A Delsarte–Yudin test of 19 mutually unbiased bases in dimension 19 as a ground state of 1/(r² + 1)² on ℂP¹⁸

N = 361 pure states of a system with 19 levels act as classical particles. Unit vectors x and y have the distance r = √(1 − |⟨x,y⟩|²). The energy E sums 1/(r² + 1)² over all 64980 pairs, and E₀ is its minimum. The candidate is 19 of the 20 mutually unbiased bases that are known to exist here.

Bounds are rounded outwards (lower ones down, upper ones up). Unlike other decimals, differences from a bound (also as percentages) use its printed value.

A vector is orthogonal to the 18 others of its basis, and has squared overlap 1/19 with the 342 in other bases.

With t = |⟨x,y⟩|², a pair has f(t) = 1/(2 − t)². The zonal polynomials of ℂP¹⁸ are P₁ = (19t − 1)/18, P₂ = (210t² − 40t + 1)/171, P₃ = (1771t³ − 693t² + 63t − 1)/1140, … Decimals are calculated from unrounded values, and then rounded.
t | partners n | f | P₁ | P₂ | P₃
0 | 18 | 1/4 | −1/18 | 1/171 | −1/1140
1/19 | 342 | 361/1369 | 0 | −21/6859 | 374/651605
So E/N = ½ Σ n f = 259245/5476. The candidate's structure factors S_k = 1 + Σ n P_k are S₁ = 0, S₂ = 21/361, S₃ = 80971/68590, so it's a 1-design. Any configuration's S_k are sums of squares, and for h = Σ c_k P_k,
2E/N = 361c₀ − h(1) + Σ n (f − h) + Σ_(k≥1) c_k S_k.
A bound needs h ≤ f and c₁, c₂, … ≥ 0.

Interpolating f at its own 0, 1/19, 1/19 gives Newton coefficients 1/4, 1425/5476, 40793/202612, and h = 0.26419807 + (96735/354571) P₁ + 0.16394467 P₂. It proves E₀/N ≥ 47.33726, and misses the candidate by (c₂S₂)/2 ≈ 0.0048.

With S₁ = 0 the 360 partners have the mean t = 1/20, so Jensen's inequality suggests a tangent there. At t = 1/20, f = 400/1521 and f′ = 16000/59319, so the tangent is h = 0.26369469 + (32000/125229) P₁. The slack f − h = (400/59319)(t − 1/20)²(119 − 40t)/(2 − t)² is nonnegative on [0, 1). Hence E₀/N ≥ (361c₀ − h(1))/2 ≈ (361 × 0.26369469 − 30800/59319)/2, and
47.33727 ≤ E₀/N ≤ 47.34204.

These bounds differ by 0.00477, which is 2.1% of the 0.223 saved over random positions. Of the slack, 94.8% comes from t = 0 and 5.2% from t = 1/19.